Three lower bounds compared for a sech-type well on the line

(a) A particle on the line has H = −d²/dx² + V with V = −12 sech⁴x + 10 sech⁶x (ħ²/2m = 1). E₀ is its lowest energy. Bound E₀ by a solvable potential, by a factorization and by Temple's inequality.
(b) As in (a), with V = −20 sech⁴x + 10 sech⁶x.

Bounds are rounded outwards (lower ones down, upper ones up), and energy variances are rounded up. Gaps, percentages and ratios of misses come from the rounded numbers as printed.

(a) The ground state has no node, so work among even states. Put y = sech²x ∈ (0, 1], so that y′ = −2y tanh x, tanh²x = 1 − y and V = 10y³ − 12y².

The Pöschl–Teller potential V₀ = −2y has levels eₙ = −(1 − 2n)² for n < 1/2, and a continuum from 0. Since
  V − V₀ + 53/50 = 53/50 + 2y − 12y² + 10y³ = 10y(y − 7/10)² + 2(y − 29/40)² + 7/800 ≥ 0
min–max gives E₀ ≥ −1 − 53/50 = −103/50.

For real W(x), integrating ‖ψ′ + Wψ‖² by parts gives H = A†A + U, with A = d/dx + W and U = V + W′ − W². As A†A ≥ 0, E₀ ≥ inf U, and a number lies under U if the difference can be written with no negative term. With W = (a + by + ky²) tanh x, U = −a² + (a² − 2ab + a − 2b)y + (2ab − 2ak − b² + 3b − 4k − 12)y² + (2ak + b² − 2bk + 5k + 10)y³ + (2bk − k²)y⁴ + k²y⁵, and inf U is largest near a = 1.21, b = 0.688 and k = −1.40. For W = (61/50 + 67y/100 − 7y²/5) tanh x,
  W′ = −3y/25 + 761y²/100 − 7y³ and W² = 3721/2500 + 183y/1250 − 46019y²/10000 + 10911y³/10000 + 959y⁴/250 − 49y⁵/25
  U = −3721/2500 − 333y/1250 + 2119y²/10000 + 19089y³/10000 − 959y⁴/250 + 49y⁵/25
  U + 763/500 = (y − 1/4)²[(y − 9/10)²(84/125 + 49y/25) + (133/6250 − 49y/2500)] + (1/250)(y − 3/4)² ≥ 0
so E₀ ≥ −763/500 = −1.526.

Let E₁ be the bottom of the rest of the spectrum in this sector. The Pöschl–Teller potential V₀ = −6y has levels eₙ = −(2 − 2n)² for n < 1, and a continuum from 0. Since
  V − V₀ = 6y − 12y² + 10y³ = 6y(y − 1)² + 4y³ ≥ 0
min–max gives E₁ ≥ 0. If E₁ ≥ ρ, then (H − E₀)(H − ρ) ≥ 0, so a state of mean energy η < ρ and variance σ² gives Temple's bounds η − σ²/(ρ − η) ≤ E₀ ≤ η.

For ψ = φ = sech x, (H + 1)ψ = (2y − 12y² + 10y³)φ. Averaging over the normalized φ², ⟨yⁿ⁺¹⟩/⟨yⁿ⟩ = 2(n + 1)/(2n + 3), so ⟨y⟩ = 2/3, ⟨y²⟩ = 8/15, ⟨y³⟩ = 16/35, ⟨y⁴⟩ = 128/315, ⟨y⁵⟩ = 256/693 and ⟨y⁶⟩ = 1024/3003. Then
  (ψ, (H + 1)ψ) = ⟨2y − 12y² + 10y³⟩ = 4/3 − 32/5 + 32/7 = −52/105
  ‖(H + 1)ψ‖² = ⟨4y² − 48y³ + 184y⁴ − 240y⁵ + 100y⁶⟩ = 32/15 − 768/35 + 23552/315 − 20480/231 + 102400/3003 = 18016/45045
so η = −1 − 52/105 = −157/105 and σ² = 18016/45045 − (52/105)² < 0.155. Thus E₀ ≥ −157/105 − 0.155/(157/105) > −1.599.

So −1.526 ≤ E₀ ≤ −1.495, a gap of 3.0% of the zero-point energy (1.04). Numerically (uncertified) E₀ ≈ −1.5153. On the same scale the lower bounds −2.060, −1.526 and −1.599 miss it by 52%, 1.0% and 8.0%, and the upper by 2.0%. Here the factorization comes 0.0837/0.0107 ≈ 7.8 times closer than Temple's inequality.

(b) Put y = sech²x ∈ (0, 1], so that y′ = −2y tanh x, tanh²x = 1 − y and V = 10y³ − 20y².

The Pöschl–Teller potential V₀ = −88y/9 has levels eₙ = −(8/3 − 2n)² for n < 4/3, and a continuum from 0. Since
  V − V₀ + 2/9 = 2/9 + 88y/9 − 20y² + 10y³ = (1 − y)[10y(1 − y) + 2/9] ≥ 0
min–max gives E₀ ≥ −64/9 − 2/9 = −22/3.

With W = (a + by) tanh x, U = −a² + (a² − 2ab + a − 2b)y + (2ab − b² + 3b − 20)y² + (b² + 10)y³, and inf U is largest near a = 2.68 and b = 0.264. For W = (8/3 + y/6) tanh x,
  W′ = 7y/3 + y²/2 and W² = 64/9 − 56y/9 − 31y²/36 − y³/36
  U = −64/9 + 77y/9 − 671y²/36 + 361y³/36
  U + 361/50 = 49/450 + 77y/9 − 671y²/36 + 361y³/36 = (361/36)y(y − 671/722)² + (49/450 − 5489y/51984) ≥ 0
so E₀ ≥ −361/50 = −7.22.

With the same comparison to V₀ = −88y/9, min–max gives E₁ ≥ −4/9 − 2/9 = −2/3.

For ψ = φ = sech³x, (H + 9)ψ = (12y − 20y² + 10y³)φ. Averaging over the normalized φ², ⟨yⁿ⁺¹⟩/⟨yⁿ⟩ = 2(n + 3)/(2n + 7), so ⟨y⟩ = 6/7, ⟨y²⟩ = 16/21, ⟨y³⟩ = 160/231, ⟨y⁴⟩ = 640/1001, ⟨y⁵⟩ = 256/429 and ⟨y⁶⟩ = 4096/7293. Then
  (ψ, (H + 9)ψ) = ⟨12y − 20y² + 10y³⟩ = 72/7 − 320/21 + 1600/231 = 152/77
  ‖(H + 9)ψ‖² = ⟨144y² − 480y³ + 640y⁴ − 400y⁵ + 100y⁶⟩ = 768/7 − 25600/77 + 409600/1001 − 102400/429 + 409600/7293 = 199424/51051
so η = −9 + 152/77 = −541/77 and σ² = 199424/51051 − (152/77)² < 0.00959. Thus E₀ ≥ −541/77 − 0.00959/(−2/3 + 541/77) > −7.02749.

So −7.02749 ≤ E₀ ≤ −7.02597, a gap of 0.051% of the zero-point energy (2.97). Numerically (uncertified) E₀ ≈ −7.026482. On the same scale the lower bounds −7.33334, −7.22000 and −7.02749 miss it by 10%, 6.5% and 0.034%, and the upper by 0.017%. Here Temple's inequality comes 0.193518/0.001008 ≈ 192 times closer than the factorization.